A ladder of bounds on the lowest ¹A₁, ³B₂ and ¹B₂ levels of two electrons on three charges 5/4 (isosceles triangle with apex angle 120°, R = 2.5 bohr)

Two electrons move in the continuum around fixed point charges: X(1) and X(3) are each a distance R from X(2), at an angle of 120°, where R = 2.5. In atomic units Ĥ = h₁ + h₂ + 1/r₁₂, with h = −∇²/2 − (5/4)/r_X(1) − (5/4)/r_X(2) − (5/4)/r_X(3). Energies omit the Coulomb energy among the centres, 2·(25/16)/2.5 + (25/16)/4.33 ≈ 1.611. The point group is C2v, with X(1) at (0, 2.17, −0.42), X(2) at (0, 0, 0.83) and X(3) at (0, −2.17, −0.42). In each of the sectors ¹A₁ (totally symmetric), ³B₂ (transforming like y) and ¹B₂, the levels are E₀ ≤ E₁ ≤ …, with each multiplet counted once. Enclose E₀.

Bounds are rounded outwards (lower ones and ρ down, upper ones up). Percentage gaps come from the printed numbers.

The simplest bound unites the centres. With the hydrogen-like g_A = −∇²/2 − 3.75/r_A, h = (1/3)g_X(1) + (1/3)g_X(2) + (1/3)g_X(3), so dropping the repulsion and filling each g's shells gives at least −14.0625 for singlets (1s²) and −8.7890625 for triplets (1s 2s). The states of h below −0.345 are counted by the eigenvalues above 1 of its Birman–Schwinger kernel. Expanding that in 1518 Sturmians, with a bound on the rest, shows that eigenvalue number 29 is at most 0.984, so there are only 28: 12×a₁ + 7×b₂ + 6×b₁ + 3×a₂. Gaussian orbitals |i⟩ approximate those, and 3×b₁ + 3×b₂ + 5×a₁ + a₂ more allow for correlation. Bounds on their residuals prove h ≥ Σ eᵢ|i⟩⟨i| − 0.345(1 − P), where P projects on all 40. These are the main ones used below, with their radius about the centre of charge, their mean inverse distance from each kind of centre (which shows where they sit) and their e:

orbital | √⟨r²⟩ | ⟨1/r_X(1)⟩ | ⟨1/r_X(2)⟩ | e
1a₁ | 1.65 | 0.50 | 1.06 | −1.8550
1b₂ | 2.40 | 0.78 | 0.43 | −1.5570
2a₁ | 2.33 | 0.68 | 0.74 | −1.3964
3a₁ | 2.7 | 0.40 | 0.43 | −0.9403
2b₂ | 3.2 | 0.38 | 0.42 | −0.7774
3b₂ | 4.6 | 0.31 | 0.28 | −0.6574

¹A₁ has 17·18/2 (a₁⊗a₁) + 10·11/2 (b₂⊗b₂) + 9·10/2 (b₁⊗b₁) + 4·5/2 (a₂⊗a₂) = 263 configurations. ³B₂ has 17·10 (a₁⊗b₂) + 9·4 (b₁⊗a₂) = 206 configurations. ¹B₂ has 17·10 (a₁⊗b₂) + 9·4 (b₁⊗a₂) = 206 configurations. Without repulsion a configuration has its bare energy, the sum of its e. A state with an electron outside P is only known to lie above −1.8550 − 0.345 = −2.2000, a ceiling on every bound from these orbitals. Bazley's projection restores part of the repulsion: by Cauchy–Schwarz, 1/r₁₂ is at least the operator that is (Q r₁₂ Q)⁻¹ on a set Q of configurations and 0 elsewhere, so that replacement lowers every level.

Alone in Q, a configuration is lifted by 1/⟨r₁₂⟩, which is less than its true ⟨1/r₁₂⟩, while the others stay at their bare energies. The lowest few are:

sector | configuration | bare | ⟨r₁₂⟩ | bare + 1/⟨r₁₂⟩ | ⟨1/r₁₂⟩
¹A₁ | (1a₁)² | −1.8550 − 1.8550 = −3.7100 | 2.035 | −3.22 | 0.670
¹A₁ | 1a₁ 2a₁ | −1.8550 − 1.3964 = −3.2514 | 2.357 | −2.83 | 0.663
¹A₁ | (1b₂)² | −1.5570 − 1.5570 = −3.1140 | 2.952 | −2.78 | 0.545
¹A₁ | 1a₁ 3a₁ | −1.8550 − 0.9403 = −2.7953 | 2.838 | −2.44 | 0.463
³B₂ | 1a₁ 1b₂ | −1.8550 − 1.5570 = −3.4120 | 3.192 | −3.10 | 0.356
³B₂ | 1b₂ 2a₁ | −1.5570 − 1.3964 = −2.9534 | 3.855 | −2.69 | 0.302
³B₂ | 1a₁ 2b₂ | −1.8550 − 0.7774 = −2.6324 | 3.306 | −2.33 | 0.359
³B₂ | 1a₁ 3b₂ | −1.8550 − 0.6574 = −2.5124 | 4.557 | −2.29 | 0.262
¹B₂ | 1a₁ 1b₂ | −1.8550 − 1.5570 = −3.4120 | 2.262 | −2.97 | 0.575
¹B₂ | 1b₂ 2a₁ | −1.5570 − 1.3964 = −2.9534 | 2.112 | −2.48 | 0.692
¹B₂ | 1a₁ 2b₂ | −1.8550 − 0.7774 = −2.6324 | 3.212 | −2.32 | 0.416
¹B₂ | 1a₁ 3b₂ | −1.8550 − 0.6574 = −2.5124 | 4.527 | −2.29 | 0.293

With Q made of all configurations of the lowest orbitals (25 s in all), each sector's first two levels are bounded as follows:

orbitals | size of Q in ¹A₁ | E₀ ≥ | E₁ ≥ | size of Q in ³B₂ | E₀ ≥ | E₁ ≥ | size of Q in ¹B₂ | E₀ ≥ | E₁ ≥
1 | 1 | −3.2514 | −3.2186 | 0 | −3.4120 | −2.9534 | 0 | −3.4120 | −2.9534
2 | 2 | −3.2514 | −3.2145 | 1 | −3.0988 | −2.9534 | 1 | −2.9699 | −2.9534
3 | 4 | −3.2140 | −2.8302 | 2 | −3.0943 | −2.6747 | 2 | −2.9690 | −2.6324
4 | 5 | −3.2126 | −2.8298 | 2 | −3.0943 | −2.6747 | 2 | −2.9690 | −2.6324
6 | 10 | −3.2090 | −2.8263 | 6 | −3.0897 | −2.6712 | 6 | −2.9655 | −2.5124
9 | 18 | −3.2044 | −2.8223 | 13 | −3.0864 | −2.6664 | 13 | −2.9555 | −2.4260
13 | 35 | −3.2034 | −2.8177 | 26 | −3.0859 | −2.6635 | 26 | −2.9547 | −2.4193
28 | 133 | −3.2006 | −2.8144 | 102 | −3.0842 | −2.6615 | 102 | −2.9511 | −2.4154
34 | 192 | −3.1962 | −2.8097 | 150 | −3.0822 | −2.6579 | 150 | −2.9470 | −2.4053
40 | 263 | −3.1905 | −2.8008 | 206 | −3.0796 | −2.6539 | 206 | −2.9382 | −2.3959

For a normalized ψ of K symmetrized correlated Gaussians, λ = ⟨Ĥ⟩ is an upper bound and r = (Ĥ − λ)ψ is the residual. If λ < ρ ≤ E₁, then (Ĥ − E₀)(Ĥ − ρ) ≥ 0, which gives Temple's E₀ ≥ λ − ‖r‖²/(ρ − λ). Even with half its kinetic energy, h is certified to stay above −2.8. So with T the electrons' kinetic energy and any s > 0, Ĥ + c ≥ (T + s)/2 for c = 5.6 + s/2. Dividing the product by Ĥ + c discounts the residual's short wavelengths, and gives the weighted bound E₀ ≥ λ − μ(ρ + c)/(ρ − λ) for a certified μ ≥ 2⟨r|(T + s)⁻¹|r⟩. Both norms are rounded up far enough to cover the rounding of λ.

¹A₁ has ρ = −2.801, s = 1 and c = 6.1:

K | λ | ‖r‖² | μ | Temple's bound | weighted bound | seconds
4 | −3.127 | 1.13 | 0.0868 | −6.60 | −4.006 | 0.3
8 | −3.160 | 0.794 | 0.0309 | −5.38 | −3.444 | 0.5
16 | −3.1732 | 0.520 | 0.00775 | −4.58 | −3.2419 | 1.1
32 | −3.1759 | 0.266 | 0.00121 | −3.886 | −3.1866 | 2.5
64 | −3.17636 | 0.0941 | 0.000143 | −3.428 | −3.17762 | 6.9
128 | −3.176414 | 0.0435 | 1.60×10⁻⁵ | −3.293 | −3.176555 | 22
256 | −3.1764199 | 0.0161 | 1.69×10⁻⁶ | −3.2194 | −3.1764348 | 76

In the last row ρ − λ = 0.3754199, so the weighted bound subtracts 1.69×10⁻⁶·3.299/0.3754199 ≤ 0.0000149.

³B₂ has ρ = −2.654, s = 1 and c = 6.1:

K | λ | ‖r‖² | μ | Temple's bound | weighted bound | seconds
4 | −3.032 | 1.16 | 0.0776 | −6.11 | −3.740 | 0.2
8 | −3.064 | 0.702 | 0.0213 | −4.78 | −3.244 | 0.5
16 | −3.0724 | 0.469 | 0.00450 | −4.20 | −3.1095 | 1
32 | −3.07425 | 0.211 | 0.000600 | −3.577 | −3.07917 | 2.5
64 | −3.074467 | 0.0798 | 7.20×10⁻⁵ | −3.265 | −3.075058 | 7.1
128 | −3.0744917 | 0.0368 | 6.68×10⁻⁶ | −3.1621 | −3.0745465 | 22
256 | −3.07449381 | 0.0131 | 1.01×10⁻⁶ | −3.1057 | −3.07450209 | 73

In the last row ρ − λ = 0.42049381, so the weighted bound subtracts 1.01×10⁻⁶·3.446/0.42049381 ≤ 0.00000828.

¹B₂ has ρ = −2.396, s = 1 and c = 6.1:

K | λ | ‖r‖² | μ | Temple's bound | weighted bound | seconds
4 | −2.883 | 1.29 | 0.0741 | −5.54 | −3.447 | 0.2
8 | −2.912 | 1.01 | 0.0266 | −4.87 | −3.103 | 0.4
16 | −2.9220 | 0.461 | 0.00572 | −3.799 | −2.9623 | 0.8
32 | −2.92424 | 0.231 | 0.00101 | −3.362 | −2.93133 | 1.7
64 | −2.924605 | 0.0984 | 0.000109 | −3.111 | −2.925369 | 5.0
128 | −2.9246420 | 0.0367 | 1.10×10⁻⁵ | −2.9941 | −2.9247191 | 19
256 | −2.9246456 | 0.0152 | 1.47×10⁻⁶ | −2.9534 | −2.9246559 | 68

In the last row ρ − λ = 0.5286456, so the weighted bound subtracts 1.47×10⁻⁶·3.704/0.5286456 ≤ 0.0000103.

Here are the lower bounds together. In brackets is each one's gap to the best upper bound, relative to the ionization energy (the ion's ground energy, from a separate trial function, less this level's upper bound: −1.851 + 3.176 = 1.325 for ¹A₁, −1.851 + 3.074 = 1.223 for ³B₂, −1.851 + 2.924 = 1.073 for ¹B₂).

method | ¹A₁ | ³B₂ | ¹B₂
united centres | −14.063 (822%) | −8.79 (467%) | −14.063 (1038%)
bare | −3.7100 (40%) | −3.4120 (28%) | −3.4120 (45%)
Bazley, one configuration | −3.2514 (5.7%) | −3.0988 (2.0%) | −2.9699 (4.2%)
Bazley, 40 orbitals | −3.1905 (1.1%) | −3.0796 (0.42%) | −2.9382 (1.3%)
Temple | −3.2194 (3.2%) | −3.1057 (2.6%) | −2.9534 (2.7%)
weighted | −3.1764348 (0.0011%) | −3.07450209 (0.00068%) | −2.9246559 (0.00096%)
E₀ ∈ | [−3.1764348, −3.1764199] | [−3.07450209, −3.07449381] | [−2.9246559, −2.9246456]

³B₂ − ¹A₁ is in [0.10191781, 0.10194099], and the first row whose bound on ³B₂ proves that order is "Bazley, one configuration". ¹B₂ − ¹A₁ is in [0.2517640, 0.2517892], and the first row whose bound on ¹B₂ proves that order is "Bazley, one configuration". Adding at most 1.611 for the centres puts ¹A₁ below −1.565, at least 0.002 below separated centres with one 1s electron on a charge 5/4 and one 1s electron on another charge 5/4 (−25/32 − 25/32 = −1.5625), which is not the only way to break up. Adding at least 1.610 for the centres puts ³B₂ above −1.465, at least 0.097 above separated centres with one 1s electron on a charge 5/4 and one 1s electron on another charge 5/4. The lowest triplet is ³B₂, as the same methods give ³A₁ ≥ −2.8773, ³B₁ ≥ −2.4769 and ³A₂ ≥ −2.2948. The last trial functions have these means, which are not bounds (Σ runs over the electrons, and equivalent centres are averaged):

state | kinetic energy | r₁₂ | 1/r₁₂ | Σ1/r_X(1) | Σ1/r_X(2)
¹A₁ | 1.322 | 2.94 | 0.420 | 1.176 | 1.583
³B₂ | 1.572 | 3.57 | 0.313 | 1.332 | 1.304
¹B₂ | 1.681 | 2.80 | 0.420 | 1.189 | 1.643